O(2) quantum rotors on the face-centred cubic lattice

Each site of the infinite face-centred cubic lattice has a unit vector n with 2 components, whose squared angular momentum L² has levels l². A site has 12 neighbours.
H = ½ Σ L_i² − 0.02 Σ_⟨ij⟩ n_i·n_j.
Bound the ground-state energy per site, e.

Bounds are rounded outwards (lower ones down, upper ones up). Gaps come from the printed bounds.

Write the coupling as −0.12n·γn, where the matrix γ has 1/12 on bonds. Then −1 ≤ γ ≤ 1, and dropping L² gives e ≥ −0.12. Next give each bond the share |γ_ij| of its ends' kinetic energy. Its ground state is rotation invariant, and there it is |γ_ij| times the pendulum L² − 0.24 cos θ, with cos θ = n_i·n_j, which is tridiagonal on the zonal harmonics C_l, since cos θ C_l = ½(C_(l+1) + C_|l−1|). Its off-diagonal entries are negative, so putting any positive numbers in place of the C_l bounds it by the least ratio of a row's value to its C_l. Successive ratios C_l/C_(l−1) = 0.118, 0.0308, 1, 1, … give at least −0.02836. The shares add up to ½ per site, so e ≥ −0.0142.

Completing a square gives L_i² ≥ div F_i − F_i² for any tangent field F_i. For a matrix B = b(γ), let F_i be the part of (Bn)_i tangent to the sphere, and s = n_i·(Bn)_i. Then L_i² ≥ B_ii − s + s² − (Bn)_i², and s² − s ≥ −1/4. What is left of H is a quadratic form in unit vectors, which its extreme eigenvalue bounds, so
e ≥ ½ tr b − 1/8 − ½ max(b² + 0.24γ),
with the trace taken per site and the maximum over −1 ≤ γ ≤ 1. Closed walks give tr γ² = 12/12² = 1/12, tr γ³ = 48/12³ = 1/36, tr γ⁴ = 540/12⁴, tr γ⁵ = 4320/12⁵ and tr γ⁶ = 42240/12⁶, while tr γ = 0.
b = 0.577 − 0.208γ has tr b = 0.577 and b² + 0.24γ = 0.332929 − 0.000032γ + 0.043264γ² ≤ 0.3763, so e ≥ −0.0247.
b = 0.538 − 0.23γ − 0.085γ² has tr b ≈ 0.53092 and b² + 0.24γ = 0.289444 − 0.00748γ − 0.03856γ² + 0.0391γ³ + 0.007225γ⁴ ≤ 0.2898, so e ≥ −0.0045.
b = 0.532 − 0.227γ − 0.067γ² − 0.031γ³ has tr b ≈ 0.52556 and b² + 0.24γ = 0.283024 − 0.001528γ − 0.019759γ² − 0.002566γ³ + 0.018563γ⁴ + 0.004154γ⁵ + 0.000961γ⁶ ≤ 0.2831, so e ≥ −0.0038.
The spherical model's b = √(0.2717 − 0.24γ) has tr b ≥ 0.51575 by Gauss quadrature, so e ≥ −0.0030.

From above, independent rotors with |ψ|² = exp(κ cos θ) have ⟨cos θ⟩ = m(κ) = I₁(κ)/I₀(κ) and energy (1/8)κm − 0.12m². No κ that was tried goes below 0. Let h = 0.24γn. The Jastrow state |ψ|² = exp(½β Σ n·h) has, by parts, the energy ((1/8)β − ½)⟨n·h⟩. Take β = 1.9. Given the neighbours, n·h has the mean |h|m(β|h|). As m(x)/x falls, |h| ≤ 0.24, and ⟨h²⟩ ≥ 0.0048 by Griffiths' inequality, ⟨n·h⟩ ≥ 0.02m(0.456) ≥ 0.004445, and e ≤ −0.0011.

The table collects the lower bounds, by the degree of b. Gaps to −0.0011 are relative to the best trial state's |e|, 0.0011.
method | e ≥ | gap | seconds
single bonds | −0.0142 | 1191% | –
degree 1 | −0.0247 | 2145% | 0.005
degree 2 | −0.0045 | 309% | 0.007
degree 3 | −0.0038 | 245% | 0.01
degree 5 | −0.0031 | 182% | 0.02
degree 8 | −0.0030 | 173% | 0.06
square root | −0.0030 | 173% | 0.2
So −0.0030 ≤ e ≤ −0.0011. Second-order perturbation theory gives −(6 × 0.0004)/2 ≈ −0.0012, which isn't excluded. Spin waves give −0.12 + 1/2 × 0.483 ≈ 0.12, above a trial state.

With the coupling scaled, and the better lower bound's gap relative to the size of the upper bound:
factor | e ≥ (bonds) | e ≥ (square root) | e ≤ | state | gap
1/8 | −0.0002250 | −0.0000384 | −0.0000187 | Jastrow | 105%
1/4 | −0.000900 | −0.000157 | −0.000074 | Jastrow | 112%
1/2 | −0.003583 | −0.000657 | −0.000297 | Jastrow | 121%
2 | −0.0529 | −0.0237 | −0.0043 | Jastrow | 451%
4 | −0.178 | −0.123 | −0.061 | product | 102%
16 | −1.262 | −1.080 | −0.999 | product | 8.1%